Three-photon Rabi model: can a converged truncation be trusted?

A doublet (σz = ±1, σ₊ = σ₋† = |↑⟩⟨↓|) couples to an untruncated oscillator a. In units of a's quantum,
H = a†a + 2.5σz + 0.1(a³ + a†³)(σ₊ + σ₋).
Among the states that H connects to |2,↓⟩ (two quanta), the lowest level seems to settle when a few are kept. Is that plateau the sector's ground energy?

Bounds are rounded outwards (lower ones down, upper ones up).

a³σ₊ annihilates |2,↓⟩, and a†³σ₊ and a†³σ₋ alternately generate |2,↓⟩, |5,↑⟩, |8,↓⟩, |11,↑⟩, |14,↓⟩, …. In this chain d(n) = ⟨n|H|n⟩ and β(n) = ⟨n−1|H|n⟩², counting sites from 0.
|6j+2,↓⟩: d(2j) = (6j+2) − 2.5 = 6j − 0.5, β(2j) = 0.01(6j+2)(6j+1)(6j).
|6j+5,↑⟩: d(2j+1) = (6j+5) + 2.5 = 6j + 7.5, β(2j+1) = 0.01(6j+5)(6j+4)(6j+3).
Thus d = −0.5, 7.5, 5.5, 13.5, 11.5, 19.5, 17.5, 25.5, … and β = 0, 0.6, 3.36, 9.9, 21.84, 40.8, 68.4, 106.26, ….

Cut after sites 1, 2, 3, 4, 6 and 8, the chain gives the upper bounds −0.5743097, −0.5797124, −0.5804760, −0.5806071, −0.5806491 and −0.5806554.

Further along, a flat wave of alternating sign has about this energy:
n | (d(n) + d(n+1))/2 | β(n+1) | β(n+2) | mean d minus both √β
2 | 9.5 | 9.9 | 21.84 | 1.68
4 | 15.5 | 40.8 | 68.4 | 0.842
10 | 33.5 | 392.7 | 506.16 | −8.81
20 | 63.5 | 2620.8 | 3006.96 | −42.5
40 | 123.5 | 19065 | 20482.56 | −158
100 | 303.5 | 280941.6 | 289341.36 | −764

Far out, d grows as 6j and √β as √2.16·j^(3/2). Put the amplitudes 1, −1, … on the 2 sites from n = 2j, which have one link between them. The energy is (Σd − 2Σ√β)/2:
j | Σd | Σ√β ≥ | energy ≤
2 | 31 | 6.38 | 9.2
10 | 127 | 51.19 | 12.4
20 | 247 | 138.07 | −14.5
40 | 487 | 381.13 | −137.6
200 | 2407 | 4177.72 | −2974.2
Its leading term is (0 − 2·√2.16/2)j^(3/2) ≈ −1.47j^(3/2), which tends to −∞. So H has no lower bound in this sector, and −0.5806554 is not a ground-state energy.

Longer cuts give −0.5806572 after site 9, −7.01 after site 15 and −60 after site 30.